A sum of squares for eight Pauli strings on four qubits

Each site has a spin ½ with Pauli matrices X, Y, Z, and a string is a product of these. Enclose the lowest eigenvalue E₀ of
  (a) H = 2Z₂ − 2Y₄ − 2Z₁X₃ + X₁Z₃ − Z₁Z₃ + Z₂X₄ + Y₃X₄ + X₃Z₄
  (b) H = 3Z₂ − Y₄ − Z₁X₃ + 4X₁Z₃ + Z₁Z₃ − Z₂X₄ − Y₃X₄ + 3X₃Z₄

Bounds are rounded outwards (lower ones down, upper ones up). Unless stated otherwise, percentages come from the rounded numbers as printed.

(a) Giving each term its own lowest eigenvalue, E₀ ≥ −11. The aim is to write the energy as a constant plus squares A†A, whose means cannot be negative. In A†A, two strings with real coefficients leave a cross term only if they commute, and a relative factor i reverses that. Take
  A₁ = 6 + 6Y₁Y₃ + 2Z₁Z₄ + Z₃Y₄
    A₁² = 77 + 72Y₁Y₃ + 24Z₁Z₄ + 12Z₃Y₄
  A₂ = 3 + 10Y₃X₄ + 3iX₁X₃X₄ − 3iZ₁X₃X₄ + 6iZ₁Z₃X₄ − Z₃Y₄
    A₂†A₂ = 164 + 60Y₃X₄ − 6Z₃Y₄ + 60X₁Z₃ − 60Z₁Z₃ − 120Z₁X₃ + 20X₃Z₄ − 36Y₁Y₃ − 12Z₁Z₄
  A₃ = 2X₃ + 8Z₄ + 6iX₄ + 3iZ₂Y₄
    A₃†A₃ = 113 + 32X₃Z₄ − 96Y₄ + 48Z₂X₄
Let W = 2A₁² + 4A₂†A₂ + 5A₃†A₃, and compare it with the energy term by term:
operator | coefficient in W | in 240H
Z₂ | 0 | 480
Y₄ | 5·(−96) = −480 | −480
Z₁X₃ | 4·(−120) = −480 | −480
X₁Z₃ | 4·60 = 240 | 240
Z₁Z₃ | 4·(−60) = −240 | −240
Z₂X₄ | 5·48 = 240 | 240
Y₃X₄ | 4·60 = 240 | 240
X₃Z₄ | 4·20 + 5·32 = 240 | 240
Y₁Y₃ | 2·72 + 4·(−36) = 0 | 0
Z₁Z₄ | 2·24 + 4·(−12) = 0 | 0
Z₃Y₄ | 2·12 + 4·(−6) = 0 | 0
1 | 2·77 + 4·164 + 5·113 = 1375 | 0
So 240H = W − 1375 + 480Z₂. As ⟨W⟩ ≥ 0 and no string's mean exceeds 1 in size, E₀ ≥ (−1375 − 480)/240 = −371/48 ≥ −7.7292.

For an upper bound, take these blocks side by side (unnormalized, with Z = 1 on ↑):
  5|↑↑↑⟩ + (3 + 6i)|↑↑↓⟩ + (4 − i)|↑↓↑⟩ + (3 + 4i)|↑↓↓⟩ + (−6 + i)|↓↑↑⟩ + (−2 − 2i)|↓↑↓⟩ + 7|↓↓↑⟩ + (3 + 6i)|↓↓↓⟩ on sites 1, 3 and 4, with ⟨X₄⟩ = 108/251, ⟨Y₄⟩ = 210/251, ⟨X₁Z₃⟩ = −218/251, ⟨Z₁X₃⟩ = 226/251, ⟨Z₁Z₃⟩ = 77/251, ⟨X₃Z₄⟩ = −74/251, ⟨Y₃X₄⟩ = −64/251
  |↓⟩ on site 2, with ⟨Z₂⟩ = −1
A term's mean is the product of its parts' means in the blocks. This gives ⟨H⟩ = 2·(−1) − 2·(210/251) − 2·(226/251) − 218/251 − 77/251 + (−1)·(108/251) − 64/251 − 74/251 = −1915/251 ≤ −7.6294.

Hence −7.7292 ≤ E₀ ≤ −7.6294, a gap of 1.3% of the trial energy's depth below the spectrum's mean (at 0). Numerically (uncertified) E₀ ≈ −7.6572, so the lower bound has 72% of the slack. Of the unrounded lower bound's slack in the ground state, in shares rounded to add up, the squares in turn hold 5%, 27%, 68%, and the leftover terms 0%.

(b) Term by term, E₀ ≥ −15. Take
  A₁ = 6 − Z₁X₃ + 4X₁Z₃ + Z₁Z₃ − Y₃X₄ + 2X₃Z₄
    A₁² = 59 − 12Z₁X₃ + 48X₁Z₃ + 12Z₁Z₃ − 12Y₃X₄ + 24X₃Z₄ − 8Y₁Y₃ − 4Z₁Z₄ + 4Z₃Y₄
  A₂ = 5 + 4Y₁Y₃ + 2Z₁Z₄ − 2Z₃Y₄
    A₂² = 49 + 40Y₁Y₃ + 20Z₁Z₄ − 20Z₃Y₄
  A₃ = 3Z₂ − 5X₄ + 3iZ₄ + 3iX₃Y₄
    A₃†A₃ = 52 − 30Z₂X₄ − 30Y₄ + 30X₃Z₄
Let W = 5A₁² + A₂² + 2A₃†A₃:
operator | in W | in 60H
Z₂ | 0 | 180
Y₄ | 2·(−30) = −60 | −60
Z₁X₃ | 5·(−12) = −60 | −60
X₁Z₃ | 5·48 = 240 | 240
Z₁Z₃ | 5·12 = 60 | 60
Z₂X₄ | 2·(−30) = −60 | −60
Y₃X₄ | 5·(−12) = −60 | −60
X₃Z₄ | 5·24 + 2·30 = 180 | 180
Y₁Y₃ | 5·(−8) + 40 = 0 | 0
Z₁Z₄ | 5·(−4) + 20 = 0 | 0
Z₃Y₄ | 5·4 − 20 = 0 | 0
1 | 5·59 + 49 + 2·52 = 448 | 0
So 60H = W − 448 + 180Z₂. Thus E₀ ≥ (−448 − 180)/60 = −157/15 ≥ −10.4667.

For an upper bound, take these blocks side by side:
  (4 + i)|↑↑↑⟩ + (−4 + 4i)|↑↑↓⟩ + (3 − i)|↑↓↑⟩ + (−4 + 4i)|↑↓↓⟩ − 7|↓↑↑⟩ + (3 − 4i)|↓↑↓⟩ + 5|↓↓↑⟩ + (−2 + i)|↓↓↓⟩ on sites 1, 3 and 4, with ⟨X₄⟩ = −118/195, ⟨Y₄⟩ = 122/195, ⟨X₁Z₃⟩ = −166/195, ⟨Z₁X₃⟩ = 176/195, ⟨Z₁Z₃⟩ = −37/195, ⟨X₃Z₄⟩ = −92/195, ⟨Y₃X₄⟩ = 10/39
  |↓⟩ on site 2, with ⟨Z₂⟩ = −1
This gives ⟨H⟩ = 3·(−1) − 122/195 − 176/195 + 4·(−166/195) − 37/195 − (−1)·(−118/195) − 10/39 + 3·(−92/195) = −52/5 = −10.4.

Hence −10.4667 ≤ E₀ ≤ −10.4, a gap of 0.64% of the trial energy's depth below the spectrum's mean (at 0). Numerically E₀ ≈ −10.4268, so the lower bound has 60% of the slack. The squares hold 31%, 17%, 52%, and the leftover terms 0%.